First hole band in a continuum model of twisted bilayer MoSe₂ at 3°

Take a moiré period of 6.3 nm and a mass of 0.6 mₑ, rounded so that a wave p = (h, j), in reciprocal vectors 60° apart, costs 84|p|² = 84(h² + hj + j²) meV. Summing over g = (1, 0), (−1, 1), (0, −1), and with illustrative couplings, one valley's holes see −10 Σ cos(g·r + 108°) in layer 1 and −10 Σ cos(g·r − 108°) in layer 2. Tunnelling out of layer 2 multiplies by −6 Σ exp(iq·r), over q = (−1/3, −1/3), (2/3, −1/3), (−1/3, 2/3). Bloch vector k has p = k + G + K in layer 1 and k + G − K in layer 2, with K = (1/3, 1/3). G is any reciprocal vector. With bands E₁(k) ≤ E₂(k) ≤ …, bound the first one's width W and the gap Δ = min E₂ − max E₁, and test whether the band is topological.

Bounds not marked as approximate are rounded outwards (lower ones down, upper ones up), scaled squared distances up and margins down. Percentages and bounds on W and Δ come from the printed numbers.

The potential is at least −29.4 and the tunnelling at most 18 in norm, so H ≥ 84|p|² − 47.4. Using that on the waves beyond a cutoff, in the Schur complement, gives a lower matrix to set against Ritz's. At Γ and ±K, combine each wave with its turns by 120°, which takes (1, 0) to (−1, 1), and by 240°, weighted by 1, ωᵐ and ω²ᵐ, with ω = exp(2πi/3). H conserves this rotation index m, and the waves with |p|² ≤ 1/3 give these small matrices:

k | m | layer: diagonal entry | size of coupling | lowest level ≤ | with more waves
Γ | 0 | 1: 28 − 10 cos 108° ≈ 31.09; 2: 28 − 10 cos 108° ≈ 31.09 | 12 | 19.1 | [18.7, 18.8]
Γ | 1 | 1: 28 − 10 cos 228° ≈ 34.69; 2: 28 − 10 cos 228° ≈ 34.69 | 6 | 28.7 | [26.5, 26.6]
Γ | 2 | 1: 28 − 10 cos 348° ≈ 18.22; 2: 28 − 10 cos 348° ≈ 18.22 | 6 | 12.3 | [11.7, 11.8]
K | 0 | 1: 28 − 10 cos 108° ≈ 31.09; 2: 0 | 6√3 | −3.1 | [−4.8, −4.7]
K | 1 | 1: 28 − 10 cos 348° ≈ 18.22 | – | 18.3 | [16.0, 16.1]
K | 2 | 1: 28 − 10 cos 228° ≈ 34.69 | – | 34.7 | [32.2, 32.3]

Inversion with the layers swapped gives −K the levels of K, with the same m. In the whole zone |k| ≤ 1/√3, and one lower matrix serves for all levels below 20 if the omitted waves lie higher:

waves | omitted waves at least | upper − lower for E₁ and E₂ at the corners
24 | 84(√(13/3) − 1/√3)² − 47.4 ≈ 143 | up to about 0.15
42 | 84(√(19/3) − 1/√3)² − 47.4 ≈ 269 | up to about 0.0015

The symmetry k → −k, the rotations and a mirror with complex conjugation leave 1/12 of the zone, a triangle with corners Γ = (0, 0), M = (1/2, 0) and K = (1/3, 1/3). Cut it into cells, and let μ ≤ E₁ be the lower matrix's least eigenvalue. For any point c, μ − 84|k − c|² is concave in k, so its least value at the corners bounds the whole cell. With rounded entries, four triangles give E₁ ≥ −5.0:

corners | μ there | c | 84 × squared distance to c | least difference
Γ, M, (1/6, 1/6) | 11.7, −1.5, 0.9 | (0.39, 0.03) | 13.9, 0.9, 3.2 | −2.4
(1/6, 1/6), (1/3, 1/12), K | 0.9, −1.0, −4.8 | (0.33, 0.3) | 5.6, 3.9, 0.2 | −5.0
(1/3, 1/12), (5/12, 1/6), K | −1.0, −3.5, −4.8 | (0.33, 0.3) | 3.9, 1.2, 0.2 | −5.0
(1/3, 1/12), M, (5/12, 1/6) | −1.0, −1.5, −3.5 | (5/12, 1/6) | 1.8, 1.8, 0 | −3.5

From above, freeze each cell's lowest state at its centre. Its energy is convex in k, so the corners prove E₁ ≤ 15.0:

corners | frozen state's energy there
Γ, (1/4, 0), (1/12, 1/12) | 15.0, 4.4, 7.9
(1/12, 1/12), (1/4, 0), (1/6, 1/6) | 7.8, 4.3, 1.6
(1/6, 1/6), M, K | 1.5, 0.9, −3.9
(1/4, 0), M, (1/6, 1/6) | 3.8, −0.6, 2.4

E₂ is bounded from below like E₁, after adding to the lower matrix a large multiple of the projector on the centre's lowest state, which has rank one. Conversely, E₁ ≤ −4.7084 at K, E₁ ≥ 11.7756 at Γ and E₂ ≤ 7.4978 at M, so Δ ≤ −4.2778 and W ≥ 16.4840. The slack is the distance to that, as a share of it. Now bisect the worst cell repeatedly, each half keeping its parent's bound if that is better. Here the corner values and distances aren't rounded.

triangles, at most | min E₁ ≥ | max E₁ ≤ | min E₂ ≥ | W ≤ | slack | time
4 | −4.9 | 15.0 | 5.8 | 19.9 | 21% | 85 ms
16 | −4.7096 | 11.7774 | 7.4780 | 16.4870 | 0.018% | 0.4 s

So 16.4840 ≤ W ≤ 16.4870 and −4.2994 ≤ Δ ≤ −4.2778 meV. The bands overlap in energy, so these bounds don't show that band 1 is separate, or decide its Chern number.

As the tunnelling varies from its 6 meV, these are the lowest state's m and the least margin by which it lies below the next:

tunnelling | Γ | K | −K
2 | 2, by 3.1 | 0, by 19 | 0, by 19
5 | 2, by 7.7 | 0, by 20 | 0, by 20
12 | 2, by 0.21 | 0, by 25 | 0, by 25
30 | 0, by 18 | 0, by 41 | 0, by 41

So bands 1 and 2 touch at Γ between 12 and 30.